Ground state of 8 logarithmic charges on the interval (0, 1) beside 2 fixed charges

8 classical unit charges move on the interval (0, 1), with the pair energy −ln|x − x′|. Each also has the energy U(x) = −(3/2) ln|x| − 2 ln|x − 1|, from a charge 3/2 fixed at 0 and a charge 2 fixed at 1. Find the lowest energy E₀, and how close small clusters come to it from below.

Bounds are rounded outwards (lower ones down, upper ones up). Gaps come from the printed bounds.

With the order fixed, every term is convex, so the energy lies above its tangent plane and a stationary point is that sector's minimum. Following Stieltjes, let y = Π(x − x_i). The force on x_i from the other mobile charges is y″/(2y′), and must equal U′ = −(3/2)/x − 2/(x − 1). So (x² − x)y″ + (7x − 3)y′ vanishes at all 8 zeros of y, and is a multiple of y. The leading power fixes the factor as 112.

The operator acts as x ↦ 7x − 3, x² ↦ 16x² − 8x, x³ ↦ 27x³ − 15x², x⁴ ↦ 40x⁴ − 24x³, x⁵ ↦ 55x⁵ − 35x⁴, x⁶ ↦ 72x⁶ − 48x⁵, x⁷ ↦ 91x⁷ − 63x⁶, x⁸ ↦ 112x⁸ − 80x⁷. Matching powers from the top, each coefficient is the one before times −80/21, −63/40, −16/19, −35/72, −24/85, −5/32, −8/105, −3/112, so y is proportional to the shifted Jacobi polynomial 13566x⁸ − 51680x⁷ + 81396x⁶ − 68544x⁵ + 33320x⁴ − 9408x³ + 1470x² − 112x + 3, with zeros at 0.055, 0.142, 0.259, 0.396, 0.542, 0.685, 0.813, 0.917.

The energy needs only symmetric functions. The discriminant Π(x_i − x_j)² is 2⁷·3⁻⁸·7⁻⁷·11⁷·17⁻¹⁰·19⁻¹², while |y(0)| = 2⁻¹·7⁻¹·17⁻¹·19⁻¹ and |y(1)| = 2⁻¹·3⁻¹·7⁻¹·11·17⁻¹·19⁻¹. So
E₀ = 6 ln 3 + 7 ln 7 − 5.5 ln 11 + 8.5 ln 17 + 9.5 ln 19,
which lies between 59.079104 and 59.079105.

Cluster bounds, for comparison. Averaging over all subsets of m charges, E is 56/(m(m − 1)) times the mean energy of a subset in the weaker field tU, with t = (m − 1)/7. The same equation gives a subset's minimum. The last column is the gap per pair, relative to the unit coupling.
m | t | polynomial | best positions | minimum | factor | lower bound | gap
2 | 1/7 | 147x² − 140x + 15 | 0.123, 0.829 | 1.37947 | 28 | 38.625 | 73%
3 | 2/7 | 343x³ − 490x² + 182x − 13 | 0.093, 0.468, 0.867 | 5.12952 | 28/3 | 47.875 | 40%
4 | 3/7 | 100842x⁴ − 192080x³ + 118335x² − 25760x + 1380 | 0.078, 0.316, 0.624, 0.886 | 11.18942 | 14/3 | 52.217 | 25%
5 | 4/7 | 151263x⁵ − 360150x⁴ + 308700x³ − 114660x² + 17290x − 741 | 0.069, 0.238, 0.469, 0.707, 0.898 | 19.59447 | 14/5 | 54.864 | 15%
6 | 5/7 | … | 0.063, 0.193, 0.37, 0.568, 0.756, 0.906 | 30.36790 | 28/15 | 56.686 | 8.5%
7 | 6/7 | … | 0.058, 0.163, 0.305, 0.469, 0.636, 0.79, 0.912 | 43.52561 | 4/3 | 58.034 | 3.7%